Is there a complete gap above band 1 of a tetragonal lattice with space group P422?

An atom in the infinite continuum has H = −∇² + V with

V = cos z + 0.4 (cos x + cos y) + 0.5 (sin 2x sin y sin z − sin x sin 2y sin z).

The coordinates are the phases bᵢ·r of the cell's reciprocal basis, so ∇² = ∂x² + ∂y² + 0.75∂z², with energies in units of ħ²b₁²/2m. Reciprocal vectors G = (h, j, l) have integer entries, and |G|² = h² + j² + 0.75l². Bound Δ = min E₂(k) − max E₁(k), over the whole Brillouin zone of the primitive cell.

Bounds are rounded outwards (lower ones down, upper ones up), and squared distances are rounded up. Percentages and bounds on Δ come from the printed numbers, unless marked “before rounding” or “by slope”.

Term by term V ≥ −(1×1 + 0.4×2 + 0.5×2) = −2.8, and subdividing the cell proves V ≥ v = −1.81. Treated as separate oscillators (uncertified), the wells give Δ ≈ 0.89.

well at (in units of π) | per primitive cell | V | curvatures κ | quanta √(2κ) | lowest level
(1, 1, 1) | 1 | −1.80 | 0.400, 0.400, 0.750 | 0.894, 0.894, 1.22 | −0.30

Symmetry and time reversal leave 1/16 of the zone, a polyhedron with corners Γ = (0, 0, 0), Z = (0, 0, 1/2), X = (1/2, 0, 0), R = (1/2, 0, 1/2), M = (1/2, 1/2, 0) and A = (1/2, 1/2, 1/2), where |k|² ≤ 11/16. Plane waves up to a cutoff give upper bounds. On the rest H(k) ≥ d(G) = (|G| − |k|max)² − 1.81. If every d exceeds 0.6, subtracting Σ V|G⟩⟨G|V/(d − 0.6) over them (Schur) gives a lower matrix, whose levels below 0.6 are lower bounds at every k. Where a coarse search puts the edges, the two matrices give:

G² up to | waves | least d | E₁ at A | E₂ at X
3 | 29 | (√4 − 0.829)² − 1.81 ≈ −0.4 | ≤ −0.309, no lower bound | ≤ −0.071, no lower bound
5.75 | 81 | (√6.75 − 0.829)² − 1.81 ≈ 1.3 | [−0.388, −0.369] | [−0.114, −0.099]
9.75 | 147 | (√10 − 0.829)² − 1.81 ≈ 3.6 | [−0.3751, −0.3726] | [−0.1039, −0.1017]
14.75 | 277 | (√15.75 − 0.829)² − 1.81 ≈ 8.0 | [−0.37385, −0.37368] | [−0.102690, −0.102655]

With 277 waves, the symmetry points and corners show that Δ ≤ −0.102 + 0.374 = 0.272:

k | levels for V = 0 | E₁ | E₂
Γ | 0, 3/4 (×2) | [−0.602, −0.601] | [0.453, 0.454]
Z | 3/16 (×2) | [−0.590, −0.589] | [0.308, 0.309]
X | 1/4 (×2) | [−0.495, −0.494] | [−0.103, −0.102]
R | 7/16 (×4) | [−0.482, −0.481] | [−0.091, −0.090]
M | 1/2 (×4) | [−0.387, −0.386] | [0.003, 0.004]
A | 11/16 (×8) | [−0.374, −0.373] | [0.015, 0.016]

In between, use that H(k) − |k|² is affine in k. Cut the domain into eight cells and freeze the lowest state of each centre. Its energy is at least E₁ and convex in k, so the corners prove E₁ ≤ −0.231:

corners (worst 6 cells) | top Ritz value there
(1/4, 1/4, 1/4), X, M, A | −0.445, −0.406, −0.296, −0.231
(1/4, 1/4, 1/4), X, R, A | −0.446, −0.402, −0.431, −0.238
(1/4, 1/4, 1/4), (1/4, 1/4, 1/2), R, A | −0.460, −0.479, −0.420, −0.260
(1/4, 1/4, 0), X, M, (1/4, 1/4, 1/4) | −0.493, −0.433, −0.273, −0.466
Γ, X, R, (1/4, 1/4, 1/4) | −0.522, −0.413, −0.348, −0.490
Γ, Z, R, (1/4, 1/4, 1/4) | −0.518, −0.547, −0.354, −0.491

For E₂, cut the domain afresh, and in each cell add to the lower matrix a large multiple of the projector on the centre's lowest state. That has rank one, so the least eigenvalue μ is still at most E₂. For any point c, μ − |k − c|² is concave in k, so its least value at the corners bounds the whole cell. With rounded entries this gives E₂ ≥ −0.203:

corners (worst 6 cells) | μ there | c | squared distance to c | least difference
Γ, X, R, (1/4, 1/4, 1/4) | 0.389, −0.159, −0.149, 0.118 | (0.5, 0, 0.24) | 0.294, 0.044, 0.051, 0.126 | −0.203
(1/4, 1/4, 1/4), X, M, A | 0.073, −0.113, −0.061, −0.051 | (0.5, 0.21, 0.21) | 0.066, 0.078, 0.118, 0.148 | −0.199
(1/4, 1/4, 1/4), Z, R, A | 0.125, 0.303, −0.147, −0.114 | (0.5, 0.22, 0.5) | 0.111, 0.299, 0.049, 0.079 | −0.196
Γ, Z, R, (1/4, 1/4, 1/4) | 0.397, 0.278, −0.186, 0.121 | R | 0.438, 0.250, 0, 0.172 | −0.186
(1/4, 1/4, 0), X, M, (1/4, 1/4, 1/4) | 0.107, −0.135, −0.096, 0.112 | (0.5, 0.21, 0) | 0.065, 0.045, 0.085, 0.111 | −0.181
Γ, X, (1/4, 1/4, 0), (1/4, 1/4, 1/4) | 0.424, −0.180, 0.120, 0.126 | X | 0.250, 0, 0.125, 0.172 | −0.180

Conversely, E₁ ≥ −0.37385 at A and E₂ ≤ −0.102655 at X, so Δ ≤ 0.271195. The slack is the distance to that, as a share of its size. Now bisect the worst cell repeatedly, each half keeping its parent's bound if that is better. Here the corner values and distances aren't rounded. For comparison, the last column uses only that √(E + 1.81) has slope at most 1 in k, with at least as many cells.

cells | max E₁ ≤ | min E₂ ≥ | Δ ≥ | slack | time | Δ ≥, by slope
3 + 3 | −0.158 | −0.234 | −0.076 | 128% | 0.7 s | −1.853
8 + 8 | −0.231 | −0.201 | 0.030 | 89% | 2.6 s | −1.310
40 + 40 | −0.349 | −0.129 | 0.220 | 19% | 14 s | −0.594
200 + 200 | −0.37362 | −0.10297 | 0.27065 | 0.20% | 70 s | −0.149

So 0.27065 ≤ Δ ≤ 0.271195, and the gap is complete. Before rounding, the cutoff's uncertainty in the two levels behind the upper bound makes up 38% of this interval. The cells that could still hold the edges are too spread out to locate them. The oscillator estimate is about 3.3 times the gap.

The same proof at other depths gives:

V scaled by | max E₁ | min E₂ | Δ
0.25 | [0.449, 0.451] | [0.252, 0.254] | [−0.199, −0.195]
0.5 | [0.190, 0.192] | [0.178, 0.180] | [−0.014, −0.010]
0.75 | [−0.085, −0.084] | [0.054, 0.055] | [0.138, 0.140]
1 | [−0.37385, −0.37362] | [−0.10297, −0.102655] | [0.27065, 0.271195]

The gap opens between 0.5 and 0.75 times this depth.